Raising a lower bound with batches of operators: 6 electrons in 6 orbitals of pyridazine with its C2–H8 bond stretched to 1.65 Å

Pyridazine (C₄H₄N₂, SMILES c1ccnnc1, with its heavy atoms numbered from the left), with its C2–H8 bond stretched from 1.08 to 1.65 Å. Bond lengths in Å: C1–C2 1.38; C2–C3, C1–C6 1.39. We keep 6 electrons in 6 localized RHF/6-31G* orbitals, and freeze the other 36. Filled in the mean field: 1 = σ(C1–C2), 2 = σ(C2–H8), 3 = π(C1–C2–C3). Empty: 4 = π*(C2–C1–C6), 5 = σ*(C2–H8), 6 = σ*(C1–C2).

Let a_p and b_p remove an up and a down electron from orbital p, and E_pq = a_p†a_q + b_p†b_q. Then H = Σ h_pq E_pq + ½ Σ (pq|rs) (E_pq E_rs − δ_qr E_ps) is defined by these rounded integrals, with h_pq = h_qp and (pq|rs) = (qp|rs) = (rs|pq). Any others are set to zero. That can drop small repulsion integrals. With that and the rounding, this H is only a model of the active space. Energies are in millihartree.
h11 = −3221, h22 = −2388, h33 = −2323, h44 = −1925, h55 = −2067, h66 = −1989, h12 = −78, h15 = 2, h16 = 175, h25 = −400, h26 = 54, h34 = −138, h56 = 46
(11|11) = 758, (11|22) = 360, (11|33) = 458, (11|44) = 471, (11|55) = 386, (11|66) = 680, (22|22) = 537, (22|33) = 316, (22|44) = 290, (22|55) = 532, (22|66) = 363, (33|33) = 396, (33|44) = 382, (33|55) = 328, (33|66) = 446, (44|44) = 443, (44|55) = 302, (44|66) = 480, (55|55) = 566, (55|66) = 391, (66|66) = 667
(12|12) = 15, (13|13) = 48, (14|14) = 20, (15|15) = 20, (16|16) = 147, (23|23) = 12, (24|24) = 11, (25|25) = 165, (26|26) = 16, (34|34) = 85, (35|35) = 10, (36|36) = 21, (45|45) = 10, (46|46) = 34, (56|56) = 21
(11|12) = −6, (11|15) = −22, (11|16) = −6, (11|25) = 120, (11|26) = −33, (11|34) = −5, (11|56) = −6, (22|12) = 23, (22|15) = 27, (22|16) = −67, (22|25) = 10, (22|26) = 4, (22|34) = 66, (22|56) = −2, (33|15) = −10, (33|16) = −24, (33|25) = 88, (33|26) = −8, (33|34) = 24, (33|56) = 7, (44|12) = −4, (44|15) = −11, (44|16) = 31, (44|25) = 81, (44|26) = −17, (44|34) = −32, (55|12) = 18, (55|15) = 23, (55|16) = −81, (55|25) = 4, (55|26) = 5, (55|34) = 71, (55|56) = 3, (66|12) = −5, (66|15) = −18, (66|25) = 123, (66|26) = −25, (66|34) = −6
(12|15) = 16, (12|16) = −17, (12|25) = 12, (12|26) = −8, (12|34) = 10, (12|56) = −12, (13|14) = −4, (13|23) = 7, (13|24) = 11, (13|35) = 4, (13|36) = −5, (13|45) = 9, (13|46) = −36, (14|23) = 5, (14|24) = 2, (14|35) = 4, (14|36) = −19, (14|45) = 3, (14|46) = 8, (15|16) = −10, (15|26) = −9, (15|34) = 8, (15|56) = −15, (16|25) = −41, (16|26) = −10, (16|34) = −84, (16|56) = −12, (23|24) = 11, (23|35) = 10, (23|36) = −5, (23|45) = 10, (23|46) = −3, (24|35) = 9, (24|36) = −3, (24|45) = 10, (24|46) = −8, (25|26) = −5, (25|34) = 33, (25|56) = 8, (26|34) = 11, (26|56) = 16, (34|56) = 11, (35|36) = −3, (35|45) = 9, (35|46) = −2, (36|45) = −3, (45|46) = −6

E₀ is the lowest energy of this finite-basis H for 6 electrons with total spin 0. ⟨H⟩ is linear in the moments γ_pq = ⟨E_pq⟩ and Γ(pq|rs) = ⟨E_pq E_rs⟩ − δ_qr γ_ps, the spin-free one- and two-electron reduced density matrices (RDMs). As H is real, we can take the state to be real, with γ_pq = γ_qp and Γ(pq|rs) = Γ(rs|pq) = Γ(qp|sr). Minimizing ⟨H⟩ over all values of the moments that meet a chosen set of necessary conditions is a semidefinite program, and gives a lower bound (the variational 2-RDM method, or bootstrap).

Our operators are the excitations E_pq, the triplet excitations M_pq = √6 b_p†a_q, the singlet pairs S_pq = b_q a_p + b_p a_q, the triplet pairs T_pq = √6 a_q a_p, the hole pairs S† and T†, and c_p = √2 a_p and c†. The square roots only clear fractions. Averaging a state over all directions of its spin leaves γ and Γ unchanged, so we always do so, for trial states too. Then γ and Γ determine the averages of our operators' products.

The N-representability conditions that we impose are:
- Sum rules, two for the number of electrons and one for the total spin: Σ γ_pp = 6, Σ_r Γ(pq|rr) = 5γ_pq and Σ_r Γ(pr|rq) = −γ_pq.
- Box bounds: 0 ≤ γ_pp ≤ 2, 0 ≤ Γ(pp|qq) ≤ 4, and any other γ is within ±1 and Γ within ±2.
- ⟨A†A⟩ ≥ 0 for each single operator A above.
- The square O†O has ⟨O†O⟩ ≥ 0 for every real combination O of the operators in a chosen basis, so that their moment matrix ⟨A†B⟩ is positive semidefinite. It has a block for each type of operator, and the constant 1 counts as type E. Complete blocks give the P (S, T), Q (S†, T†) and G (E, M) conditions.

This H is small enough to diagonalize, so we do that first. To make a trial state, we take the main kets of the exact lowest state, and optimize and round their amplitudes. This trial state, which we don't normalize, gives an upper bound. In its kets, pq creates the singlet pair a_p†b_q† + a_q†b_p†, and pp creates a_p†b_p†.
ψ = 500|11 22 33⟩ − 96|11 33 55⟩ − 45|11 22 44⟩ − 29|22 33 66⟩ + 14|16 22 34⟩ + 10|11 23 45⟩ − 9|11 22 34⟩ + 9|11 44 55⟩ − 8|13 22 46⟩ + 6|33 55 66⟩ − 5|11 22 66⟩ + 5|11 33 56⟩ − 5|22 33 44⟩ − 4|11 26 34⟩ − 4|12 33 55⟩ − 4|12 33 56⟩ + 4|16 25 33⟩ − 4|22 33 55⟩ + 4|22 44 66⟩ − 3|11 25 34⟩ + 3|13 22 45⟩ − 3|16 34 55⟩ + 3|22 33 56⟩ − 2|12 33 66⟩ + 2|13 46 55⟩ + 2|16 22 44⟩ − |16 25 44⟩
Its energy is U ≈ −9852.418, and its correlation energy, counted from its first ket, is 65. The orbitals hold 1.99, 1.93, 1.97, 0.03, 0.07 and 0.01 electrons. By the gap we mean U minus the lower bound, and by a gain or loss a rise or fall of the lower bound. We also solve with complete blocks beforehand, and use that bound and E₀ to judge our progress and decide when to stop.

We start with these operators in the basis:
Complete blocks: S†, T†
The bound is then −10465.

For a large molecule, one solve for each operator is too slow, so here we add batches of up to 6. A candidate is an operator or small group that would give its block a negative eigenvalue at the minimizer, and its square is that of the lowest eigenvector. In each round we shortlist up to 80 candidates, by cheap estimates that use ψ. Choices are made before rounding, and ties or very near ties are broken arbitrarily. Gains, losses and computed bounds follow from the rounded gaps, so a very small gain or loss shows as zero. Moments, matrix entries, weights and other diagnostics are each rounded from unrounded values, so they can disagree in the last digits, or show as zero when small. Numbers are computed in floating point unless they are called proved. Proved bounds are rounded outwards, and the windows between them come from the printed numbers, as do percentages. By the minimizer we mean the optimal moments, taken near their analytic centre if they aren't unique.

If a square averages to −v at the minimizer, forcing it up to zero should raise the bound by about kv²/2, where k is its stiffness. A new operator often gains more than that, since it allows other squares too. One extra solve gives the stiffness of every square: 1/k = gᵀ(∇²Φ)⁻¹g, where g is the gradient of that average with respect to the independent moments, and Φ = −μ Σ log det is the interior-point solver's barrier, summed over the blocks and scalar inequalities, at the central path's point with μ = gap/200.

Candidates can overlap, if they push the minimizer the same way. With C_ij = g_iᵀ(∇²Φ)⁻¹g_j, the overlap of two is C_ij/√(C_ii C_jj), and a batch's joint estimate is the maximum of w·v − wᵀCw/2 over weights w ≥ 0. We fill batches in several ways: by violation per operator, by estimate per operator, by whatever adds most to the joint estimate per operator, and by estimate within each of the two most promising blocks, if that gives a full batch that is new. To offset the factors √6, we divide the violations in blocks M, T and T† by 3 before comparing them. We then solve again for each batch and keep the best. The gains of single candidates and pairs are shown only for comparison, and the pairs are mostly those with the lowest and highest overlaps.

The dual solution is a certificate: it writes ⟨H⟩ as the bound plus nonnegative terms, such as weighted squares. A term's slack is its value in ψ, so the slacks add up to the gap and show where the bound, or ψ, falls short. In a tight certificate, an operator's square can therefore have a large weight only if the operator nearly annihilates ψ. A certificate's split into squares isn't unique, so squares that we quote in different places can come from different splits.

Round 1. The gap is 613.
Terms with most slack, taking at most one from each block: the square of T13† − 0.99 T14† − 0.79 T45† + 0.79 T46† + … with weight 19 has 137; the square of S11† − 0.94 S26† + 0.86 S66† − 0.78 S56† + … with weight 19 has 100.
The off-diagonal moments that lower the minimizer's energy most, relative to ψ, are Γ(25|66) = −1.44 (0.00 in ψ; coefficient 246 in ⟨H⟩, counting every term with this moment), Γ(16|55) = 0.74 (0.00 in ψ; coefficient −162 in ⟨H⟩) and γ34 = 0.30 (−0.03 in ψ; coefficient −276 in ⟨H⟩).
The candidates in any of the batches:
add | lowest eigenvector of the enlarged matrix | eigenvalue −v | eigenvector's square in ψ | k | kv²/2 | gain
E25, E66 | 0.7 E66 + 0.7 E25 | −1.2 | 0.05 | 140 | 101 | 70
E43, E44, E55, E56 | 0.7 E56 − 0.5 E44 + 0.4 E55 + 0.3 E43 | −2.7 | 0.26 | 47 | 171 | 104
E44, E56, E65 | 0.6 E56 − 0.6 E44 + 0.6 E65 | −2.9 | 0.04 | 20 | 84 | 59
E55, E56 | 0.7 E56 + 0.7 E55 | −1.3 | 0.07 | 60 | 51 | 40
M26, M56 | 0.7 M26 − 0.7 M56 | −2.3 | 0.02 | 38 | 101 | 68
M45, M46 | 0.7 M46 + 0.7 M45 | −4.6 | 0.11 | 15 | 159 | 53
S44, S66 | 0.7 S44 + 0.7 S66 | −3.3 | 0.03 | 13 | 71 | 24
T25, T26, T56 | 0.8 T26 + 0.5 T25 + 0.4 T56 | −2.5 | 0.02 | 50 | 156 | 112
Some pairs of them:
one | other | overlap | gain from both
E25, E66 | E55, E56 | −0.39 | 153
E25, E66 | M26, M56 | 0.86 | 75
E43, E44, E55, E56 | M45, M46 | 0.78 | 104
The batches:
filled by | candidates | sum of estimates | joint estimate | gain
most violated | S44, S66; E44, E56, E65 | 155 | 151 | 84
highest estimates | M45, M46; T25, T26, T56 | 315 | 228 | 130
best joint estimate | M45, M46; M26, M56; E55, E56 | 311 | 341 | 138
block E only | E25, E66; E43, E44, E55, E56 | 272 | 312 | 197
We keep E25, E43, E44, E55, E56 and E66.

Round 2. The gap is 416.
Slack in each block or other part of the certificate, leaving out any that rounds to zero: box bounds 1, single operators 3, E 44, S† 227, T† 141.
Terms with most slack: the square of S11† + 0.78 S66† + 0.61 S15† + 0.53 S44† + … with weight 22 has 89; the square of T14† − 0.97 T13† − 0.47 T46† + 0.39 T36† + … with weight 64 has 78.
Off the diagonal, the energy is lowered most by Γ(16|55) = 0.78 (0.00 in ψ; coefficient −162 in ⟨H⟩), Γ(16|34) = 0.81 (0.14 in ψ; coefficient −168 in ⟨H⟩) and Γ(46|46) = −1.84 (0.00 in ψ; coefficient 34 in ⟨H⟩).
The candidates in any of the batches:
add | eigenvector | −v | in ψ | k | kv²/2 | gain
E15 | 0.6 E15 − 0.5 E66 + 0.5 E55 + 0.2 E43 + … | −0.16 | 0.15 | 200 | 3 | 5
E16 | 0.7 E16 + 0.5 E44 − 0.4 E55 − 0.3 E43 + … | −1.3 | 0.19 | 180 | 152 | 116
E34 | 0.7 E34 + 0.4 E55 + 0.4 E56 + 0.3 E43 + … | −0.82 | 0.15 | 130 | 44 | 61
E46, E64 | 0.7 E46 + 0.7 E64 | −1.8 | 0.02 | 43 | 70 | 27
E61 | 0.5 E44 − 0.5 E55 + 0.4 E61 − 0.3 E25 + … | −0.56 | 0.58 | 230 | 36 | 42
E65 | 0.7 E56 + 0.7 E65 + 0.1 E43 + 0.08 E66 + … | −1.5 | 0.07 | 17 | 19 | 10
M46, M64 | 0.7 M46 − 0.7 M64 | −5.5 | 0.05 | 5.1 | 77 | 27
S44, S66 | 0.7 S66 + 0.7 S44 | −3.4 | 0.03 | 12 | 69 | 25
Some pairs of them:
one | other | overlap | gain from both
E15 | E16 | −0.17 | 123
E16 | E61 | 0.68 | 143
E46, E64 | M46, M64 | 0.96 | 27
M46, M64 | S44, S66 | 0.98 | 27
The batches:
filled by | candidates | sum of estimates | joint estimate | gain
most violated | S44, S66; E65; E16; E46, E64 | 310 | 257 | 175
highest estimates | E16; E34; M46, M64; S44, S66 | 342 | 283 | 225
best joint estimate | E16; E34; S44, S66; E65; E15 | 287 | 321 | 247
block E only | E16; E34; E46, E64; E61; E65 | 321 | 299 | 279
We keep E16, E34, E46, E61, E64 and E65. The new certificate has E61 in the square of E16 − 0.81 E34 − 0.6 E25 + 0.29 E61 + …, with weight 120, and its cross terms with E61 supply −56 of the coefficient −168 of Γ(16|34) in ⟨H⟩.

Round 3. The gap is 136.7.
The candidates in any of the batches:
add | eigenvector | −v | in ψ | k | kv²/2 | gain
E15 | 0.7 E15 − 0.4 E66 − 0.3 E56 + 0.3 E55 + … | −0.26 | 0.029 | 230 | 7.8 | 8.3
E26 | 0.7 E26 + 0.5 E55 − 0.4 E44 + 0.2 E43 + … | −0.82 | 0.092 | 69 | 23 | 24.9
E45 | 0.7 E45 − 0.6 E64 + 0.4 E46 | −0.88 | 0.043 | 14 | 5.4 | 9.3
E52 | 0.7 E25 − 0.4 E16 + 0.4 E34 + 0.3 E52 + … | −0.28 | 0.12 | 680 | 27 | 31.6
E54 | 0.7 E54 − 0.7 E46 + 0.3 E64 | −0.86 | 0.020 | 12 | 4.4 | 6.4
E62 | 0.5 E34 − 0.5 E44 + 0.5 E55 + 0.4 E62 + … | −0.41 | 0.36 | 110 | 9.2 | 20.5
M45, M54, M64 | 0.7 M45 − 0.6 M54 + 0.5 M64 | −3.9 | 0.13 | 1.9 | 14 | 12.5
S25, S55, S56 | 0.7 S25 + 0.7 S56 − 0.4 S55 | −0.55 | 0.025 | 180 | 27 | 24.7
S44, S55 | 0.7 S44 + 0.7 S55 | −1.9 | 0.09 | 1.5 | 2.7 | 1.7
Some pairs of them:
one | other | overlap | gain from both
E26 | E62 | 0.91 | 27.5
E45 | E54 | 0.98 | 16.7
E54 | S44, S55 | −0.64 | 12.6
E62 | S44, S55 | −0.09 | 22.8
The batches:
filled by | candidates | sum of estimates | joint estimate | gain
most violated | S44, S55; E45; E54; E26; E62 | 44.7 | 48 | 39.1
highest estimates | E52; E26; E62; S25, S55, S56 | 86.2 | 62 | 59.3
best joint estimate | E52; E26; E15; M45, M54, M64 | 71.8 | 108 | 82.4
block E only | E52; E26; E62; E15; E45; E54 | 76.8 | 88 | 85.3
We keep E15, E26, E45, E52, E54 and E62. To see why E25 and E52 go together, note that E25|11 33 55⟩ = E52|11 22 33⟩. These kets have amplitudes −96 and 500 in ψ, so they cancel in E25 + 0.19 E52. Its square averages to 0.0036 in ψ, against 0.074 for E25 alone. The new certificate has E52 in the square of E25 − 0.76 E16 − 0.36 E55 + 0.32 E52 + …, with weight 101, and its cross terms with E52 supply 64 of the coefficient 165 of Γ(25|25) in ⟨H⟩.

Round 4. The gap is 51.4.
Terms with most slack: the square of S11† + 0.99 S33† + 0.92 S22† + 0.64 S25† + … with weight 20 has 9; the square of E16 − 0.82 E34 + 0.8 E66 − 0.8 E55 + … with weight 58 has 9.
Off the diagonal, the energy is lowered most by γ25 = 0.04 (0.00 in ψ; coefficient −800 in ⟨H⟩), Γ(25|25) = −0.47 (−0.37 in ψ; coefficient 165 in ⟨H⟩), Γ(22|34) = −0.17 (−0.06 in ψ; coefficient 132 in ⟨H⟩) and Γ(34|34) = −0.32 (−0.18 in ψ; coefficient 85 in ⟨H⟩).
The candidates in any of the batches:
add | eigenvector | −v | in ψ | k | kv²/2 | gain
E12 | 0.8 E12 − 0.5 E65 − 0.1 E26 + 0.1 E44 + … | −0.076 | 0.023 | 320 | 0.9 | 1.3
E14 | 0.7 E14 − 0.6 E45 − 0.3 E54 + 0.2 E64 + … | −0.17 | 0.028 | 75 | 1.1 | 1.5
E21 | 0.7 E56 − 0.5 E21 − 0.4 E26 − 0.1 E34 + … | −0.10 | 0.020 | 230 | 1.2 | 1.4
E24 | 0.7 E24 − 0.6 E46 + 0.3 E54 + 0.09 E45 + … | −0.41 | 0.010 | 280 | 24 | 7.5
E31 | 0.9 E46 − 0.4 E31 + 0.2 E45 + 0.2 E64 + … | −0.023 | 0.0056 | 2900 | 0.8 | 1.6
E35 | 0.7 E35 + 0.5 E45 + 0.4 E54 − 0.2 E46 + … | −0.28 | 0.029 | 92 | 3.6 | 3.7
E36 | 0.7 E36 − 0.5 E45 − 0.4 E46 − 0.2 E54 + … | −0.42 | 0.024 | 40 | 3.5 | 3.3
M24, M46 | 0.7 M46 + 0.7 M24 | −1.1 | 0.02 | 41 | 25 | 4.4
S22, S55 | S55 + 0.2 S22 | −0.18 | 0.011 | 190 | 3.1 | 3.4
S26, S44 | 0.7 S44 − 0.7 S26 | −0.74 | 0.023 | 98 | 27 | 4.3
S36, S46 | 0.7 S36 − 0.7 S46 | −0.21 | 0.008 | 87 | 1.9 | 2.1
Some pairs of them:
one | other | overlap | gain from both
E12 | E21 | 0.83 | 1.8
E12 | E36 | 0.07 | 4.6
M24, M46 | S22, S55 | −0.22 | 8.3
M24, M46 | S26, S44 | 0.97 | 4.4
The batches:
filled by | candidates | sum of estimates | joint estimate | gain
most violated | E36; E24; S26, S44; E35; E14 | 59.2 | 37 | 14.2
highest estimates | E24; S26, S44; M24, M46; E35 | 79.6 | 32 | 10.8
best joint estimate | E24; E36; E35; S26, S44; E31 | 58.9 | 38 | 15.8
block S only | S26, S44; S22, S55; S36, S46 | 32.0 | 35 | 11.3
block E only | E24; E35; E36; E14; E21; E12 | 34.3 | 33 | 16.0
We keep E12, E14, E21, E24, E35 and E36. Since E21 puts an electron into the nearly full σ(C2–H8), it nearly annihilates ψ, and its square averages to only 0.075 there. The new certificate has E21 in the square of E26 − 0.86 E16 + 0.58 E25 + 0.4 E21 + …, with weight 31, and its cross terms with E21 supply 14 of the coefficient 24 of Γ(12|25) in ⟨H⟩.

Round 5. The gap is 35.4.
Slack by part: box bounds 0.1, single operators 3.0, E 15.1, S† 13.5, T† 3.7.
Terms with most slack: the square of E16 − 0.79 E34 − 0.71 E55 + 0.71 E66 + … with weight 67 has 8; the square of S11† + 0.91 S22† + 0.85 S33† + 0.27 S55† + … with weight 40 has 6.
Off the diagonal, the energy is lowered most by γ25 = 0.035 (0.001 in ψ; coefficient −800 in ⟨H⟩), Γ(22|34) = −0.24 (−0.06 in ψ; coefficient 132 in ⟨H⟩), Γ(25|25) = −0.45 (−0.37 in ψ; coefficient 165 in ⟨H⟩) and Γ(16|16) = −0.19 (−0.12 in ψ; coefficient 147 in ⟨H⟩).
The candidates in any of the batches:
add | eigenvector | −v | in ψ | k | kv²/2 | gain
1, E22 | 0.5 E55 + 0.4 E34 + 0.3 E22 − 0.5 + … | −0.067 | 0.020 | 3900 | 8.8 | 17.1
E13 | 0.6 E13 + 0.5 E14 − 0.5 E64 + 0.3 E35 + … | −0.030 | 0.0033 | 1100 | 0.5 | 1.3
E22, E33 | 0.5 E55 − 0.4 E44 + 0.4 E22 − 0.4 E33 + … | −0.13 | 0.008 | 730 | 6.2 | 14.2
E31 | 0.6 E46 + 0.5 E36 − 0.5 E31 + 0.2 E64 + … | −0.038 | 0.0031 | 2300 | 1.7 | 2.4
E32 | 0.7 E32 + 0.6 E45 + 0.3 E46 − 0.2 E36 + … | −0.044 | 0.017 | 240 | 0.2 | 0.5
E51 | 0.6 E26 − 0.4 E34 − 0.3 E15 − 0.06 E51 + … | −0.0062 | 0.018 | 8800 | 0.2 | 0.5
E63 | 0.7 E36 − 0.6 E24 − 0.3 E54 + 0.1 E63 + … | −0.021 | 0.025 | 1600 | 0.4 | 0.6
S11, S66 | S66 + 0.1 S11 | −0.038 | 0.0067 | 1100 | 0.8 | 0.9
S22, S55 | S55 + 0.2 S22 | −0.17 | 0.007 | 250 | 3.6 | 3.0
S33, S44 | S44 + 0.2 S33 | −0.086 | 0.016 | 300 | 1.1 | 0.7
Some pairs of them:
one | other | overlap | gain from both
1, E22 | S11, S66 | −0.03 | 17.6
1, E22 | S33, S44 | 0.22 | 17.2
E13 | E31 | 0.50 | 3.5
E63 | S33, S44 | −0.11 | 1.4
The batches:
filled by | candidates | sum of estimates | joint estimate | gain
most violated | S22, S55; E22, E33; E32; E31 | 11.7 | 10 | 16.7
highest estimates | 1, E22; S22, S55; E31; E13 | 14.6 | 13 | 18.5
best joint estimate | 1, E22; S22, S55; E31; E51 | 14.3 | 13 | 18.8
block E only | 1, E22; E31; E13; E63; E32 | 11.6 | 10 | 19.8
block S only | S22, S55; S33, S44; S11, S66 | 5.5 | 5.4 | 6.8
We keep the constant, E13, E22, E31, E32 and E63. The sum E22 + E55 counts the electrons in σ(C2–H8) and σ*(C2–H8) together, and that number fluctuates much less than its parts: its variance is 0.0010 in ψ, against 0.14 for E22 alone. The new certificate has E22 in the square of E55 + 0.93 E22 − 0.59 E25 − 1.84 + …, with weight 136.

Round 6. The gap is 15.59.
Off the diagonal, the energy is lowered most by Γ(16|16) = −0.17 (−0.12 in ψ; coefficient 147 in ⟨H⟩), Γ(34|34) = −0.24 (−0.18 in ψ; coefficient 85 in ⟨H⟩), Γ(22|34) = −0.093 (−0.061 in ψ; coefficient 132 in ⟨H⟩) and Γ(11|26) = 0.06 (0.00 in ψ; coefficient −66 in ⟨H⟩).
The candidates in any of the batches:
add | eigenvector | −v | in ψ | k | kv²/2 | gain
E11 | 0.7 E66 + 0.4 E11 + 0.3 E25 − 0.3 + … | −0.0088 | 0.0059 | 9800 | 0.38 | 1.18
E33 | 0.6 E44 + 0.4 E33 − 0.4 E66 − 0.3 + … | −0.010 | 0.0069 | 3900 | 0.20 | 1.18
E41 | 0.7 E36 − 0.5 E14 − 0.3 E46 − 0.04 E41 + … | −0.0034 | 0.0086 | 25000 | 0.14 | 0.26
E42 | 0.7 E35 − 0.6 E36 + 0.4 E54 + 0.1 E42 + … | −0.020 | 0.023 | 1400 | 0.28 | 0.59
E51 | 0.8 E26 − 0.4 E34 − 0.3 E15 − 0.06 E51 + … | −0.0072 | 0.0087 | 6800 | 0.18 | 0.47
E53 | 0.9 E24 + 0.3 E45 + 0.2 E35 + 0.1 E53 + … | −0.017 | 0.024 | 2100 | 0.30 | 0.51
S11, S22, S55, S66 | 0.8 S66 + 0.6 S55 + 0.1 S22 + 0.07 S11 | −0.081 | 0.0045 | 130 | 0.43 | 0.92
S11, S66 | S66 + 0.08 S11 | −0.028 | 0.0032 | 2600 | 1.0 | 0.59
S24, S36 | 0.8 S24 − 0.6 S36 | −0.017 | 0.015 | 1200 | 0.17 | 0.22
S33, S44 | S44 + 0.1 S33 | −0.018 | 0.0042 | 500 | 0.08 | 0.12
Some pairs of them:
one | other | overlap | gain from both
E11 | E33 | 0.43 | 1.18
E42 | E53 | 0.55 | 0.97
E53 | S33, S44 | −0.25 | 0.83
The batches:
filled by | candidates | sum of estimates | joint estimate | gain
most violated | S11, S22, S55, S66; E42; E53 | 1.01 | 0.82 | 1.98
highest estimates | S11, S66; E11; E42; E53; E33 | 2.16 | 1.7 | 2.48
best joint estimate | S11, S66; E53; E11; E51; E41 | 2.00 | 2.0 | 2.83
block S only | S11, S66; S24, S36; S33, S44 | 1.25 | 1.3 | 1.74
block E only | E11; E42; E53; E33; E51; E41 | 1.48 | 1.2 | 2.96
We keep E11, E33, E41, E42, E51 and E53.

Round 7. The gap is 12.63.
The candidates in any of the batches:
add | eigenvector | −v | in ψ | k | kv²/2 | gain
M16, M61 | M16 − 0.08 M61 | −0.017 | 0.0065 | 2700 | 0.39 | 0.46
M25, M34, M43, M52 | 0.7 M34 + 0.7 M25 − 0.2 M52 − 0.1 M43 | −0.10 | 0.021 | 110 | 0.55 | 0.97
S11, S66 | S66 + 0.08 S11 | −0.019 | 0.0033 | 2100 | 0.38 | 0.42
S22, S33, S44, S55 | 0.8 S44 + 0.6 S55 + 0.1 S22 + 0.1 S33 | −0.057 | 0.0061 | 43 | 0.07 | 0.24
S24, S36 | 0.7 S36 − 0.7 S24 | −0.0090 | 0.012 | 1900 | 0.08 | 0.09
S33, S44 | S44 + 0.1 S33 | −0.024 | 0.0044 | 540 | 0.16 | 0.14
Some pairs of them:
one | other | overlap | gain from both
M16, M61 | S11, S66 | 0.87 | 0.47
M25, M34, M43, M52 | S22, S33, S44, S55 | 0.13 | 1.32
S11, S66 | S33, S44 | −0.08 | 1.12
The batches:
filled by | candidates | sum of estimates | joint estimate | gain
most violated | S22, S33, S44, S55; S11, S66 | 0.45 | 0.48 | 1.59
highest estimates | S11, S66; M16, M61; S33, S44 | 0.93 | 0.60 | 1.17
best joint estimate | S11, S66; M25, M34, M43, M52 | 0.93 | 1.0 | 1.48
block M only | M16, M61; M25, M34, M43, M52 | 0.94 | 0.93 | 4.38
block S only | S11, S66; S33, S44; S24, S36 | 0.62 | 0.70 | 1.26
We keep M16, M25, M34, M43, M52 and M61. Note that M16|22 33 66⟩ = −M61|11 22 33⟩. These kets have amplitudes −29 and 500 in ψ, so they cancel in M16 − 0.058 M61. Its square averages to 0.0023 in ψ, against 0.022 for M16 alone. The new certificate has M61 in the square of M16 − 0.38 M34 − 0.12 M25 − 0.07 M61 + …, with weight 101, and its cross terms with M61 supply 45 of the coefficient 147 of Γ(16|16) in ⟨H⟩.

Round 8. The gap is 8.25.
Terms with most slack: the square of E16 − 0.7 E34 − 0.36 E26 − 0.34 E56 + … with weight 148 has 1.3; the square of S22† + 0.81 S11† + 0.56 S33† + 0.24 S55† + … with weight 37 has 1.0.
Off the diagonal, the energy is lowered most by Γ(25|25) = −0.386 (−0.369 in ψ; coefficient 165 in ⟨H⟩), Γ(16|16) = −0.132 (−0.115 in ψ; coefficient 147 in ⟨H⟩), Γ(16|34) = 0.156 (0.143 in ψ; coefficient −168 in ⟨H⟩) and Γ(34|34) = −0.195 (−0.177 in ψ; coefficient 85 in ⟨H⟩).
The candidates in any of the batches:
add | eigenvector | −v | in ψ | k | kv²/2 | gain
E23 | 0.5 E54 − 0.5 E32 + 0.4 E35 + 0.4 E23 + … | −0.0063 | 0.011 | 3000 | 0.06 | 0.18
M22 | 0.7 M22 − 0.7 M34 + 0.2 M16 + 0.07 M43 + … | −0.0088 | 0.0057 | 550 | 0.02 | 0.04
M26 | 0.7 M34 + 0.6 M26 − 0.4 M16 − 0.07 M43 + … | −0.020 | 0.0017 | 790 | 0.16 | 0.36
M44, M55 | 0.8 M55 + 0.5 M34 + 0.4 M44 − 0.04 M43 + … | −0.022 | 0.0057 | 690 | 0.17 | 0.37
M51 | 0.8 M34 − 0.4 M25 − 0.4 M16 − 0.019 M51 + … | −0.0022 | 0.0016 | 6800 | 0.02 | 0.08
M62 | 0.8 M25 + 0.6 M16 − 0.2 M52 + 0.015 M62 + … | −0.0013 | 0.0024 | 17000 | 0.01 | 0.04
S22, S33, S44, S55 | 0.8 S44 + 0.6 S55 + 0.1 S22 + 0.09 S33 | −0.062 | 0.0041 | 81 | 0.16 | 0.33
S33, S44 | S44 + 0.1 S33 | −0.013 | 0.0009 | 1200 | 0.10 | 0.12
Some pairs of them:
one | other | overlap | gain from both
E23 | M44, M55 | −0.23 | 0.56
M22 | M44, M55 | 0.69 | 0.51
M51 | S33, S44 | 0.41 | 0.19
M62 | S22, S33, S44, S55 | −0.05 | 0.39
The batches:
filled by | candidates | sum of estimates | joint estimate | gain
most violated | S22, S33, S44, S55; M26; E23 | 0.38 | 0.43 | 0.98
highest estimates | M26; M44, M55; E23; S33, S44 | 0.49 | 0.52 | 1.06
best joint estimate | M26; M44, M55; E23; S33, S44 | 0.49 | 0.52 | 1.06
block M only | M26; M44, M55; M22; M51; M62 | 0.38 | 0.34 | 1.03
We keep E23, M26, M44, M55, S33 and S44. Since E23 puts an electron into the nearly full σ(C2–H8), it nearly annihilates ψ, and its square averages to only 0.075 there. The new certificate has E23 in the square of E13 − 0.79 E64 − 0.63 E46 + 0.44 E54 + 0.3 E23 + …, with weight 40, and its cross terms with E23 supply 11 of the coefficient 20 of Γ(23|45) in ⟨H⟩.

With 48 operators added, the bound is −9859.61 and the gap is 7.19. We stop here to keep the program small.

To judge what completing one block would gain, we can add up kv²/2 over the negative eigenvectors that it would have at the last minimizer:
block | lowest eigenvalue | Σ kv²/2 | gain
M | −0.018 | 0.57 | 1.11
S | −0.10 | 1.0 | 2.08
T | −0.0036 | 0.07 | 0.19
Completing every block, which gives all of P, Q and G, would leave a gap of 3.86. Adding the T1 and T2 conditions as well, ⟨O†O + OO†⟩ ≥ 0 for every cubic O, would leave 0.724.

Call an orbital full if it holds over 1.5 electrons in ψ, empty if under 0.5, and otherwise half-full. This is what the bound loses when a whole class of operators is taken out of the basis, leaving aside the constant and any linear operators:
block | takes electrons from | puts them into | operators | loss
E | full | full | 9 | 25.3
E | empty | full | 9 | 253.1
E | full | empty | 9 | 160.9
E | empty | empty | 9 | 425
M | empty | full | 4 | 5.11
M | full | empty | 3 | 5.08
M | empty | empty | 2 | 0.35
S | full, full | – | 1 | 0.15
S | empty, empty | – | 1 | 0.15
S† | – | full, full | 6 | 7.78
S† | – | empty, full | 9 | 0.85
S† | – | empty, empty | 6 | 7.69
T† | – | full, full | 3 | 0.04
T† | – | empty, full | 9 | 0.59
T† | – | empty, empty | 3 | 0.00

The sum-of-squares certificate for the conditions that we chose, rounded to rational numbers and verified in exact arithmetic, proves E₀ ≥ −9859.61. These are some of its main squares:
weight | operator | slack
507 | E16 − 0.24 E34 − 0.16 E55 + 0.36 + … | 0.5
298 | E55 + 0.98 E22 + 0.48 E33 − 3.04 + … | 0.5
132 | E25 + 0.28 E34 + 0.21 E52 − 0.29 + … | 0.2
101 | M16 − 0.39 M34 − 0.16 M26 − 0.1 M25 + … | 0.1
61 | S22† + 0.21 S55† + 0.2 S11† + 0.13 S15† + … | 0.6
33 | M25 − 0.2 M52 + 0.2 M55 − 0.06 M26 + … | 0.1
The sum E22 + E55 counts the electrons in σ(C2–H8) and σ*(C2–H8) together, and that number fluctuates much less than its parts: its variance is 0.0010 in ψ, against 0.14 for E55 alone.

With the trial state, we have proved −9859.61 ≤ E₀ ≤ −9852.41, a window of 7.20, or 11% of ψ's correlation energy. Our earlier diagonalization gave E₀ ≈ −9853.05, so the lower bound is off by 6.56 and the upper by 0.64.